A conformal image of the disc, of degree 7

The region is the image of |z| < 1 under f = z − z³/12 + 3z⁴/32 + z⁵/40 − z⁷/28. Bound the lowest eigenvalue λ of the continuum −∇² with a hard wall.

Bounds are rounded outwards (lower ones down, upper ones up). Gaps and percentages come from the printed bounds.

Here f′ = 1 − z²/4 + 3z³/8 + z⁴/8 − z⁶/4, and 1/4 + 3/8 + 1/8 + 1/4 ≤ 1, so Re f′ > 0 and f is one-to-one. Pulled back to the disc, with z = r exp(iθ), the problem is −∇²ψ = λ|f′|²ψ. The area is π(1 + 1/48 + 9/256 + 1/320 + 1/112) ≤ 1.06805π, so with j = 2.4048255…, Faber–Krahn gives λ ≥ j²/1.06805 ≥ 5.414. The trial state 1 − r² gives λ ≤ 1/(1/6 + 1/960 + 3/2560 + 1/13440 + 1/8064) ≤ 5.915. The torsion function solves −∇²w₁ = |f′|² term by term:

source | term of w₁ | ∫source×w₁/π
1 | (1 − r²)/4 | 0.12847
r⁴/16 | (1 − r⁶)/576 | 0.00135
9r⁶/64 | 9(1 − r⁸)/4096 | 0.00183
r⁸/64 | (1 − r¹⁰)/6400 | 0.00014
r¹²/16 | (1 − r¹⁴)/3136 | 0.00029
−3r⁵/16 × cos θ | −(r − r⁷)/256 × cos θ | 0.00003
3r⁷/32 × cos θ | 3(r − r⁹)/2560 × cos θ | −0.00001
−r²/2 × cos 2θ | −(r² − r⁴)/24 × cos 2θ | 0.00093
−r⁶/16 × cos 2θ | −(r² − r⁸)/960 × cos 2θ | 0.00005
−r¹⁰/16 × cos 2θ | −(r² − r¹²)/2240 × cos 2θ | 0.00003
3r³/4 × cos 3θ | 3(r³ − r⁵)/64 × cos 3θ | 0.00080
−3r⁹/16 × cos 3θ | −3(r³ − r¹¹)/1792 × cos 3θ | −0.00007
r⁴/4 × cos 4θ | (r⁴ − r⁶)/80 × cos 4θ | 0.00007
r⁸/8 × cos 4θ | (r⁴ − r¹⁰)/672 × cos 4θ | 0.00002
−r⁶/2 × cos 6θ | −(r⁶ − r⁸)/56 × cos 6θ | 0.00008

The last column adds up to m₁ ≤ 0.13401. The disc with the same torsional rigidity πm₁ has a lower level (Kohler-Jobin), so λ ≥ j²/√(8m₁) ≥ 5.5853. Iterate −∇²wₙ₊₁ = |f′|²wₙ exactly, with mₙ = ∫|f′|²wₙ/π and m₀ = area/π. Then wₙ has the energy m₂ₙ₋₁/m₂ₙ, an upper bound, and the variance m₂ₙ₋₂/m₂ₙ − (m₂ₙ₋₁/m₂ₙ)². From below, Payne–Rayner's (∫ψ)² ≥ (4π/λ)∫ψ² gives λ²ⁿ⁺¹ ≥ 4/m₂ₙ, and Temple can use λ₂ ≥ 10.8, twice Faber–Krahn's bound (Krahn–Szegő).

n | m₂ₙ₋₁ | m₂ₙ | variance | Payne–Rayner | Temple | upper | Temple's gap/upper | time so far
1 | 0.1340017 | 0.02260430 | 12.107 | 5.6142 | 3.443 | 5.929 | 42% | 4 ms
2 | 0.003942109 | 0.0006914436 | 0.19 | 5.6553 | 5.664 | 5.702 | 0.67% | 20 ms
3 | 0.0001214152 | 2.132509×10⁻⁵ | 0.0076 | 5.6664 | 5.6920 | 5.69354 | 0.027% | 90 ms

The best mixtures of the first two, three and four iterates put λ in [5.676, 5.695], [5.693088, 5.693178] and [5.693166, 5.693168]. Against the last upper bound, Faber–Krahn is 4.9% too low, and Kohler-Jobin 1.9%.